Certifying the spin gap of a C₁₀H₁₀ non-Kekulé diradical with one square in the Pariser–Parr–Pople model

The molecule is C₁₀H₁₀, with the SMILES [CH2]C=C1C(=C)C(C=C)=C1[CH2]. Its 10 carbons, numbered in that order, have one π orbital each, and the 10 bonds are 1–2–3–4–5, 6–7–8, 9–10, 3–9, 4–6 and 6–9. The Hamiltonian is H = −t Σ hᵢⱼ + U Σ nᵢ↑nᵢ↓ + Σ Vᵢⱼ(nᵢ − 1)(nⱼ − 1), where hᵢⱼ = Σσ (c†ᵢσ cⱼσ + h.c.) hops along a bond. Here t = 2.4 eV and U = 11.13 eV. The geometry is idealized as flat, with bonds of 1.4 Å, regular rings, radial bonds from the rings and 120° angles in the chains; 1–2–3–4 and 9–6–7–8 are trans. The last sum has each pair of atoms once. At r Å apart, Vᵢⱼ is the Mataga–Nishimoto form U/(1 + Ur/14.4) rounded to 0.01 eV, which at the shortest distances gives 5.35 eV at 1.40 Å, 4.40 eV at 1.98 Å and 3.87 eV at 2.425 Å.

For 10 π electrons in this finite lattice model, E(S) is the lowest energy with total spin S. Which spin lies lowest, and by how much?

Bounds are rounded outwards (lower ones down, upper ones up). Gaps and ratios come from the rounded numbers.

The Hückel levels are ±5.879, ±3.394, ±2.400 (twice) and 0 (twice) eV, so 10 free electrons leave an open shell, with two in the two orbitals at 0 eV. That level is spanned by |1⟩ − |3⟩ + |6⟩ − |8⟩ and |1⟩ − |3⟩ + |5⟩ + |10⟩. Atoms 1, 3, 5, 6, 8 and 10 form one sublattice, against four in the other, so Ovchinnikov's rule suggests S = 1. The table has the first four of the six possible spins.

S | multiplets | free electrons | E(S) ≤ (Lanczos vector)
0 | 19,404 | −28.15 | −16.442
1 | 29,700 | −28.15 | −17.035
2 | 12,375 | −23.35 | −14.180
3 | 1,925 | −18.55 | −11.171

The trial states suggest Δ = E(0) − E(1) ≈ 0.593 eV, but a positive lower bound on Δ needs a lower bound on E(0) above −17.035 eV. We minimize ⟨H⟩ over moments for which ⟨A†B⟩ is a positive semidefinite matrix, and verify the dual solution in interval arithmetic. The sector enters as ⟨A†Z⟩ = 0 for Z = Σnᵢ − 10 and the total Sᶻ − S and S⁺, which annihilate a multiplet's top state. Moments are averaged over particle–hole conjugation and the symmetry (1↔8, 2↔7, 3↔6, 4↔9, 5↔10). Rung 0 draws A and B from 1, cᵢσ, nᵢ, nᵢ↑nᵢ↓, cᵢ↑cᵢ↓ and the spins Sᵢ, and each later rung adds a family, all together with adjoints, spin-rotated images and i ↔ j.

rung | added | moments | seconds | E(0) ≥ | E(1) ≥ | Δ ≥ | Δ ≤
0 | – | 117 and 205 | 0.2 | −28.146 | −28.146 | −11.111 | 11.704
1 | nᵢ↓cᵢ↑ on the 10 atoms | 150 and 275 | 0.2 | −20.190 | −19.476 | −3.155 | 3.034
2 | c†c and cc on all 45 pairs (the D, Q and G conditions) | 846 and 2165 | 18 | −17.451 | −17.356 | −0.416 | 0.914
3 | Sᶻᵢcⱼ↑ + S⁻ᵢcⱼ↓ on the 10 bonds | 931 and 2333 | 21 | −17.362 | −17.300 | −0.327 | 0.858
4 | nᵢcⱼ↑ on the 10 bonds | 1078 and 2637 | 24 | −17.320 | −17.260 | −0.285 | 0.818
5 | c†ⱼ↓cᵢ↑cᵢ↓ on the 10 bonds | 1287 and 3065 | 30 | −17.279 | −17.236 | −0.244 | 0.794
6 | Sᶻᵢcₖ↑ + S⁻ᵢcₖ↓ on the 12 pairs i, k two bonds apart | 1607 and 3783 | 44 | −17.166 | −17.201 | −0.131 | 0.759

No rung proves Δ > 0: the last leaves 0.724 eV between the bounds on E(0), which is 1.2 times the expected gap. The differences of each rung's two lower bounds, −0.714, −0.095, −0.062, −0.060, −0.043 and 0.035 eV from rung 1 on, are only estimates, and rungs 1, 2, 3, 4 and 5 have the sign opposite to the trial states'.

Fixing Sᶻ = 0 alone could never prove this order, since the triplet has such a component too. At rung 2 the bound with no condition on the spin is −17.690 eV, against −17.451 eV for S = 0.

Some uncertified moments at rung 6, beside the symmetry-averaged trial states', are:

moment | S = 0, optimum | S = 0, trial | S = 1, optimum | S = 1, trial
⟨Sᶻ₁⟩ | 0.000 | 0.000 | 0.217 | 0.216
⟨Sᶻ₂⟩ | 0.000 | 0.000 | −0.082 | −0.093
⟨Sᶻ₃⟩ | 0.000 | 0.000 | 0.224 | 0.243
⟨Sᶻ₄⟩ | 0.000 | 0.000 | −0.087 | −0.101
⟨Sᶻ₅⟩ | 0.000 | 0.000 | 0.228 | 0.236
⟨h₁₂⟩ | 1.304 | 1.195 | 1.389 | 1.421
⟨h₂₃⟩ | 1.029 | 1.171 | 0.984 | 0.959
⟨h₃₄⟩ | 0.742 | 0.601 | 0.749 | 0.739
⟨h₃₉⟩ | 0.744 | 0.611 | 0.753 | 0.744
⟨h₄₅⟩ | 1.297 | 1.537 | 1.329 | 1.350
electrons per orbital at −3.394 | 1.869 | 1.876 | 1.882 | 1.881
electrons per orbital at −2.400 | 1.802 | 1.812 | 1.824 | 1.830
electrons per orbital at 0.000 | 1.000 | 1.000 | 1.000 | 1.000
electrons per orbital at 2.400 | 0.198 | 0.188 | 0.176 | 0.170

For the plain Hubbard model on the same graph, in units of t, the first rungs give these lower bounds on Δ.

model | E(1) ≤ | E(0) ≤ | difference | rung 1 | rung 2 | rung 3
Hubbard, U = 1t | −9.590 | −9.452 | 0.138 | −0.330 | 0.049 | 0.068
Hubbard, U = 2t | −7.851 | −7.631 | 0.220 | −0.622 | −0.082 | −0.040
Hubbard, U = 4t | −5.436 | −5.192 | 0.244 | −0.977 | −0.385 | −0.223